Lowest level of a polyomino of 14 squares with free and repulsive walls

A B · C D
E F G H I
J K L M N

In the union of these 14 unit squares, a particle has the energy ∫|∇ψ|² + ∮αψ², so that ∂ψ/∂n + αψ = 0 on the boundary. Here α = 3 along the left of AEJ and the right of DIN; and α = 0 (free, or Neumann) on every other wall. Bound the lowest eigenvalue λ, in the continuum. Where is the coarse lower bound's slack?

Bounds are rounded outwards (lower ones down, upper ones up). Gaps come from the printed bounds.

A constant ψ gives λ ≤ (3×6)/14 = 9/7. Along a straight run of squares, the energy per unit probability is at least the lowest level of an interval with the same length and end coefficients.

direction | runs | length | α at the ends | level ≥
along x | AB, CD | 2 | 0, 3 | 0.4553
along x | EFGHI, JKLMN | 5 | 3, 3 | 0.3081
along y | AEJ, BFK, CHM, DIN | 3 | 0, 0 | 0
along y | GL | 2 | 0, 0 | 0

No square's two runs are cheaper than E's, so slicing gives λ ≥ 0.3081.

From above, try a piecewise bilinear ψ with these corner values:

 3 11 14 14 11  3
 3 11 16 16 11  3
 3 12 17 17 12  3
 3 12 17 17 12  3

Summed over A to N, ∫|∇ψ|² = (384 + 106 + 106 + 384 + 436 + 156 + 6 + 156 + 436 + 486 + 150 + 0 + 150 + 486)/6 = 1721/3 and ∫ψ² = (1956 + 6136 + 6136 + 1956 + 2110 + 7134 + 9804 + 7134 + 2110 + 2268 + 7644 + 10404 + 7644 + 2268)/36 = 18676/9. The integral of ψ² is 54 where α = 3. So λ ≤ 6621/18676 ≤ 0.3546.

Hersch's method gives each shared edge its own number p, and adds p∫ψ² over that edge to the energy on one side and −p∫ψ² on the other, which changes nothing in total. Each square then separates into intervals with these Robin coefficients at their ends (α at walls), and λ is at least the lowest square's level. The table gives each interval's two coefficients and its ground state, with rounded constants and coordinates measured within the square, and adds up the exact levels, each rounded down.

square | x ends: ground state | y ends: ground state | level ≥
A | (3, −0.571): sin(0.625x + 0.21) | (−0.047, 0): cosh(0.219(1−y)) | 0.3909 − 0.0478 = 0.3431
B | (0.571, 0): cos(0.691(1−x)) | (−0.129, 0): cosh(0.367(1−y)) | 0.4771 − 0.1348 = 0.3423
C | (0, 0.571): cos(0.691x) | (−0.129, 0): cosh(0.367(1−y)) | 0.4771 − 0.1348 = 0.3423
D | (−0.571, 3): sin(0.625(1−x) + 0.21) | (−0.047, 0): cosh(0.219(1−y)) | 0.3909 − 0.0478 = 0.3431
E | (3, −0.595): sin(0.584x + 0.19) | (−0.044, 0.047): sin(0.0305(1−y) + 0.58) | 0.3405 + 0.0009 = 0.3414
F | (0.595, −0.196): cos(0.499x − 0.87) | (−0.029, 0.129): cos(0.305y + 0.095) | 0.2487 + 0.0931 = 0.3418
G | (0.196, 0.196): cos(0.616x − 0.31) | (−0.036, 0): cosh(0.191(1−y)) | 0.3795 − 0.0365 = 0.3430
H | (−0.196, 0.595): cos(0.499x + 0.37) | (−0.029, 0.129): cos(0.305y + 0.095) | 0.2487 + 0.0931 = 0.3418
I | (−0.595, 3): sin(0.584(1−x) + 0.19) | (−0.044, 0.047): sin(0.0305(1−y) + 0.58) | 0.3405 + 0.0009 = 0.3414
J | (3, −0.615): sin(0.546x + 0.18) | (0, 0.044): cos(0.208y) | 0.2981 + 0.0433 = 0.3414
K | (0.615, −0.157): cos(0.559x − 0.83) | (0, 0.029): cos(0.169y) | 0.3126 + 0.0287 = 0.3413
L | (0.157, 0.157): cos(0.553x − 0.28) | (0, 0.036): cos(0.189y) | 0.3059 + 0.0355 = 0.3414
M | (−0.157, 0.615): cos(0.559x + 0.27) | (0, 0.029): cos(0.169y) | 0.3126 + 0.0287 = 0.3413
N | (−0.615, 3): sin(0.546(1−x) + 0.18) | (0, 0.044): cos(0.208y) | 0.2981 + 0.0433 = 0.3414

Hence λ ≥ 0.3413, set by K and M. Subdividing tightens this. Each row below uses the optimal p on its grid for the lower bound, and Rayleigh–Ritz with piecewise biquadratic functions for the upper one. Graded parts grow as 1:3:5:… from both ends.

parts per side | numbers p | functions | lower | upper | gap/upper | time
1 | 19 | 75 | 0.34200 | 0.34285 | 0.25% | 7 ms
2 equal | 94 | 261 | 0.34234 | 0.34272 | 0.11% | 10 ms
4 graded | 412 | 969 | 0.34255 | 0.34266 | 0.032% | 30 ms
8 graded | 1720 | 3729 | 0.342619 | 0.342646 | 0.0079% | 0.1 s
16 graded | 7024 | 14625 | 0.3426372 | 0.3426441 | 0.0020% | 0.5 s

With undivided squares, the best p makes all 14 levels equal, and their Lagrange multipliers act as probabilities. On the best trial state the 14 inequalities have a total slack of 0.3426441 − 0.34200 ≈ 0.00064. The shares, uncertified, are:

square | multiplier | trial probability | slack
L | 14.1% | 14.0% | 0.1%
G | 13.4% | 13.2% | 26.0%
K, M (each) | 10.3% | 10.2% | 0.3%
F, H (each) | 9.5% | 9.5% | 13.9%
B, C (each) | 7.9% | 8.1% | 21.9%
J, N (each) | 3.1% | 3.1% | 0.2%
E, I (each) | 2.8% | 2.9% | 0.3%
A, D (each) | 2.6% | 2.6% | 0.4%
sum as rounded | 99.9% | 100.0% | 100.1%